Lower bounds from smaller clusters, for charges (+1, +3, −1, −1, −2) of masses (5, 1, 1, 1, 1) in a plane

Five point charges move in a continuous plane, with H = Σ pᵢ²/2mᵢ + Σᵢ<ⱼ qᵢqⱼ/rᵢⱼ and ħ = 1. Particles 1 to 5 have charges +1, +3, −1, −1, −2 and masses 5, 1, 1, 1, 1. E is the bottom of the spectrum, at zero total momentum, with identical particles symmetric in space. Labels such as 13 name groups of particles. Bound E by splitting H.

Bounds are rounded outwards (lower ones down, upper ones up). Gaps, and percentages of them, come from the printed numbers.

If H is split into pieces, E is at least the sum of their ground energies. An attraction −g/r with kinetic energy νk²/2, where the momentum k is conjugate to the separation, has the ground energy −2g²/ν. An isolated pair has ν = 1/mᵢ + 1/mⱼ:
attracting pairs | g | ν | energy alone
13, 14 | 1 | 1.2 | −5/3
15 | 2 | 1.2 | −20/3
23, 24 | 3 | 2 | −9
25 | 6 | 2 | −36

Drop the repulsions (12, 34, 35, 45) and divide each particle's kinetic energy equally among its attractions. Rounded down, the pairs get ν₁₃ = ν₁₄ = ν₁₅ = 17/30; ν₂₃ = ν₂₄ = ν₂₅ = 5/6, so E ≥ −2[2 × 1/(17/30) + 4/(17/30) + 2 × 9/(5/6) + 36/(5/6)] ≥ −150.78. Better, particle 1 gives 0.24 to 13, 0.24 to 14 and 0.52 to 15; 2 gives all to 25; 3 gives 0.21 to 13 and 0.79 to 23; 4 gives 0.21 to 14 and 0.79 to 24; 5 gives 0.42 to 15 and 0.58 to 25. Then ν₁₃ = ν₁₄ = 0.258; ν₁₅ = 0.524; ν₂₃ = ν₂₄ = 0.79; ν₂₅ = 1.58, and E ≥ −2[2 × 1/0.258 + 4/0.524 + 2 × 9/0.79 + 36/1.58] ≥ −121.92.

At zero total momentum p₁ can be eliminated, and any combination Σcₙpₙ with cⱼ − cᵢ = 1 (and c₁ = 0) is conjugate to the separation of i and j. A semidefinite program picks
k₁₃ = 0.309p₂ + p₃ + 0.228p₄ + 0.253p₅, ν₁₃ = 0.438
k₁₄ = 0.309p₂ + 0.228p₃ + p₄ + 0.253p₅, ν₁₄ = 0.438
k₁₅ = 0.648p₂ + 0.404p₃ + 0.404p₄ + p₅, ν₁₅ = 0.693
k₂₃ = −0.337p₂ + 0.663p₃ − 0.078p₄ − 0.147p₅, ν₂₃ = 1.342
k₂₄ = −0.337p₂ − 0.078p₃ + 0.663p₄ − 0.147p₅, ν₂₄ = 1.342
k₂₅ = −0.535p₂ − 0.12p₃ − 0.12p₄ + 0.465p₅, ν₂₅ = 1.813
To three decimals, Σνk² is 1.198p₂² + 1.198p₃² + 1.198p₄² + 1.199p₅² + 0.399p₂·p₃ + 0.399p₂·p₄ + 0.399p₂·p₅ + 0.4p₃·p₄ + 0.399p₃·p₅ + 0.399p₄·p₅, and twice the kinetic energy is 1.2p₂² + 1.2p₃² + 1.2p₄² + 1.2p₅² + 0.4p₂·p₃ + 0.4p₂·p₄ + 0.4p₂·p₅ + 0.4p₃·p₄ + 0.4p₃·p₅ + 0.4p₄·p₅. Unrounded, the latter minus the former is positive semidefinite. So E ≥ −2[2 × 1/0.438 + 4/0.693 + 2 × 9/1.342 + 36/1.813] ≥ −87.22.

A triple can also keep part of a repulsion. Each takes a positive part of the kinetic form, which fixes its three ν (rounded here, with their shares of the isolated values; the rest of each is spent in triples that lack that pair). Its energy is at least inf (hφ)/φ for its Hamiltonian h and any φ > 0 (Barta). Here log φ is a polynomial of 255 terms in compactified distances, and Bernstein expansions verify the infimum. With optimized shares:
134: potential −0.56/r₁₃ − 0.56/r₁₄ + 0.67/r₃₄, with ν₁₃ = 0.3676 (31%), ν₁₄ = 0.3676 (31%), ν₃₄ = 0.1122 (5.6%). Its pair 13 alone would have −1.706, and the triple is above −1.834.
234: potential −0.27/r₂₃ − 0.27/r₂₄ + 0.33/r₃₄, with ν₂₃ = 0.1711 (8.6%), ν₂₄ = 0.1711 (8.6%), ν₃₄ = 0.0595 (3.0%). Its pair 23 alone would have −0.852, and the triple is above −0.900.
235 (and likewise 245): potential −2.28/r₂₃ − 1.59/r₂₅ + 2/r₃₅, with ν₂₃ = 1.1533 (58%), ν₂₅ = 0.5172 (26%), ν₃₅ = 0.5484 (27%). Its pair 25 alone would have −9.776, and the triple is above −10.922.
123 (and likewise 124): potential −0.44/r₁₃ − 0.45/r₂₃ + 0.33/r₁₂, with ν₁₃ = 0.4013 (33%), ν₂₃ = 0.3931 (20%), ν₁₂ = 0.0225 (1.9%). Its pair 23 alone would have −1.030, and the triple is above −1.525.
125: potential −2/r₁₅ − 2.82/r₂₅ + 2.34/r₁₂, with ν₁₅ = 0.8308 (69%), ν₂₅ = 0.9617 (48%), ν₁₂ = 0.1889 (16%). Its pair 25 alone would have −16.54, and the triple is above −16.722.
No attraction goes to 135 or 145. So E ≥ −1.834 − 0.900 − 2 × 10.922 − 2 × 1.525 − 16.722 ≥ −44.35.

From above, 300 correlated Gaussians give E ≤ −40.30, in ball arithmetic. Relative to that energy:
pieces | E ≥ | gap | seconds
pairs, equal shares | −150.78 | 274% | –
pairs, tuned shares | −121.92 | 203% | –
pairs, mixed momenta | −87.22 | 116% | 0.06
triples | −44.35 | 10% | 320
Thus −44.35 ≤ E ≤ −40.30, from the row for triples. Triples close 91% of the gap that pairs leave.

The rest is uncertified. The triples' own trial energies add up to −43.85, so up to about 12% of their gap comes from bounding them, and the rest from the splitting. With the repulsions dropped, the best triples would give about −84.0. In the Gaussian state the repulsion is 6.33 (12), 1.84 (34) and 10.6 (35, 45), or 40% of the pairs' gap of 46.92. Each triple's mean in that state exceeds its bound. The last column is the loss, relative to |E|, of the best splitting without that triple and its copies.
triple | mean | excess, over all copies | loss without it
134 | −1.184 | 0.650 | 1.0%
234 | −0.618 | 0.282 | under 0.5%
235 (×2) | −10.084 | 1.676 | 33%
123 (×2) | −1.222 | 0.606 | 2.7%
125 | −15.892 | 0.830 | 19%

The relaxations' optimal ⟨1/r⟩, beside the Gaussian state's:
pairs | coupling | pairs' optimum | triples' optimum | Gaussians
12 | +3 | dropped | 2.3 | 2.11
13, 14 | −1 | 9.13 | 4.2 | 2.95
15 | −2 | 11.5 | 3.9 | 2.44
23, 24 | −3 | 8.94 | 4.3 | 3.16
25 | −6 | 13.2 | 11 | 11.6
34 | +1 | dropped | 1.6 | 1.84
35, 45 | +2 | dropped | 2.8 | 2.66